Spin conditions in density-matrix bounds: NiP, (11e, 7o)

The bond length is set to 1.97 Å. H is the Coulomb Hamiltonian of 11 electrons in the 7 natural orbitals of a CASSCF/cc-pVDZ solution, averaged equally over ²B₁ and ⁴A₁, with 16 inner orbitals (10 a₁, 3 b₁, 3 b₂) kept full. This finite model is defined by its integrals in double precision, and its lower bounds say nothing about the continuum.

Orbitals (C2v labels; main atomic weights):
1 (a₁): on P; P 3s 75%, P 3p 12%
2 (a₁): mixed; Ni 3d 73%, P 3s 9%
3 (b₁): Ni 3dπ
4 (b₂): π; Ni 3d 84%, P 3p 16%
5 (a₂): Ni 3dδ
6 (b₁): P 3pπ
7 (b₂): π*; P 3p 81%, Ni 3d 17%

The determinant Φ with occupations |2222210⟩ and unpaired spins up lies at −1847.2651 hartree. E is H's lowest doublet eigenvalue, in millihartree (mEh) from there, and −E will be called the correlation energy. How much does each way of imposing the spin tighten the lower bound, and can the bounds order the doublet and the quartet of this H?

Energy bounds are rounded outwards (lower ones down, upper ones up). The gaps and percentages that follow come from the printed numbers.

⟨H⟩ is linear in the one- and two-electron density matrices (the moments), so its minimum under conditions that every state obeys is a lower bound, here certified in interval arithmetic. The minimizing moments are called the optimum. With annihilators a, occupations n = a†a and their total N, ⟨B†B⟩ ≥ 0 for any linear combination B of monomials aa (D), a†a† (Q) or a†a (G). For aaa (T1) or a†aa (T2), the three-electron terms cancel in ⟨B†B + BB†⟩ ≥ 0. T2′ is ⟨B†B + CC†⟩ ≥ 0, where C is of type a†aa and B adds single annihilators to it.

Full CI (28 ²B₁ functions) gives a state Ψ with the leading weights |2222210⟩ 0.514, |2221211⟩ 0.326, |2220212⟩ 0.103, |2212220⟩ 0.034, |2211221⟩ 0.019, |2022212⟩ 0.00072 and occupations 1.998, 1.998, 1.945, 1.447, 1.999, 1.054, 0.558. With such a weight, Φ may lie well above the Hartree–Fock determinant, which would make relative gaps look smaller. Another doublet lies only about 4.6 mEh higher, so an optimum may resemble a mixture of states more than Ψ. Ψ proves E ≤ −259.363 and is numerically exact, so a lower bound's gap to that is its own slack. The lowest quartet (⁴A₁, led by |2222111⟩ 0.928, |2221112⟩ 0.068) is at most −256.656.

With only ⟨X(N − 11)⟩ = 0, for X = 1 or a†a, every spin is admitted. ⟨X(S_z − 1/2)⟩ = 0 admits every S ≥ 1/2. ⟨S²⟩ = 3/4 can also be put on spin-averaged moments. One can also fix ⟨S²⟩ together with any S_z of the doublet. In the top component, S_z = 1/2, which is Ψ's and has 6 ↑ and 5 ↓ electrons, ⟨S₋S₊⟩ = 3/4 − 1/2×3/2 = 0, so ⟨XS₊⟩ = 0 as well.

Lower bounds on E, with gaps over the correlation energy:
imposed | moments | DQG | DQG+T1 | DQG+T1+T2′ | seconds | ⟨S²⟩ at DQG
no spin | 197 | −277.98 (7.2%) | −275.39 (6.2%) | −268.75 (3.6%) | 0.2/0.4/1.5 | 1.30
S², averaged | 197 | −274.33 (5.8%) | −273.46 (5.4%) | −267.92 (3.3%) | 0.2/0.3/1.5 | 0.75
S_z = 1/2 alone | 483 | −270.02 (4.1%) | −268.43 (3.5%) | −263.62 (1.6%) | 0.5/0.9/5.3 | 1.68
S², S_z = 1/2, S₊ | 483 | −267.19 (3.0%) | −265.55 (2.4%) | −261.027 (0.64%) | 0.3/0.5/3.4 | 0.75

The top component closes 48% of the averaged DQG gap.

With S_z = 1/2 alone, the DQG optimum breaks ⟨XS₊⟩ = 0 for X = a†₆↓a₆↑.
term of XS₊ | Ψ | that optimum
a†₁↑a†₆↓a₆↑a₁↓ | 0.000 | 0.000
a†₂↑a†₆↓a₆↑a₂↓ | 0.000 | 0.001
a†₃↑a†₆↓a₆↑a₃↓ | 0.000 | −0.072
a†₄↑a†₆↓a₆↑a₄↓ | −0.092 | −0.022
a†₅↑a†₆↓a₆↑a₅↓ | 0.000 | 0.077
n₆↓ − n₆↑n₆↓ | 0.039 | 0.208
a†₆↓a†₇↑a₇↓a₆↑ | 0.053 | 0.171
sum | 0.000 | 0.363

Even in the top component, the DQG optimum violates T1, for example on orbitals 3 [Ni 3dπ] and 6 [P 3pπ]. For B = a₆↓a₆↑a₃↓ (braces are anticommutators), {B†, B} = n₃↓n₆↑n₆↓ + (1−n₃↓)(1−n₆↑)(1−n₆↓) = 1 − n₃↓ − n₆↑ − n₆↓ + n₃↓n₆↑ + n₃↓n₆↓ + n₆↑n₆↓ has the mean 0.002 in Ψ, but −0.013 in that optimum. Alone, this inequality gives E ≥ −267.11, closing 1.0% of the gap.

There too, the DQG optimum violates T2, for example on orbitals 4 [π], 6 [P 3pπ] and 7 [π*]. For B = a†₆↑a₇↓a₄↓, {B†, B} = n₄↓(1−n₆↑)n₇↓ + (1−n₄↓)n₆↑(1−n₇↓) = n₆↑ − n₄↓n₆↑ + n₄↓n₇↓ − n₆↑n₇↓ has the mean 0.002 in Ψ, but −0.015 in that optimum. Alone, this inequality gives E ≥ −267.07, closing 1.5% of the gap.

With averaged moments, the DQG optimum violates T1, for example on orbitals 4 [π] and 7 [π*]. For B = a₇↓a₇↑a₄↑, {B†, B} = n₄↑n₇↑n₇↓ + (1−n₄↑)(1−n₇↑)(1−n₇↓) = 1 − n₄↑ − n₇↑ − n₇↓ + n₄↑n₇↑ + n₄↑n₇↓ + n₇↑n₇↓ has the mean 0.003 in the averaged Ψ, but −0.032 in that optimum.

The quartet is bounded with averaged moments and ⟨S²⟩ = 15/4. With the top component's bounds and the two trial energies, that encloses its height above the doublet.
conditions | quartet ≥ | at least | at most
DQG | −258.070 | −258.070 − (−259.363) = 1.293 | −256.656 − (−267.19) = 10.534
DQG+T1 | −258.070 | −258.070 − (−259.363) = 1.293 | −256.656 − (−265.55) = 8.894
DQG+T1+T2′ | −256.789 | −256.789 − (−259.363) = 2.574 | −256.656 − (−261.027) = 4.371
DQG proves that the doublet is the lower of the two in these orbitals, and the last rung pins the splitting to a width of 1.797, or 66% of the trial energies' difference.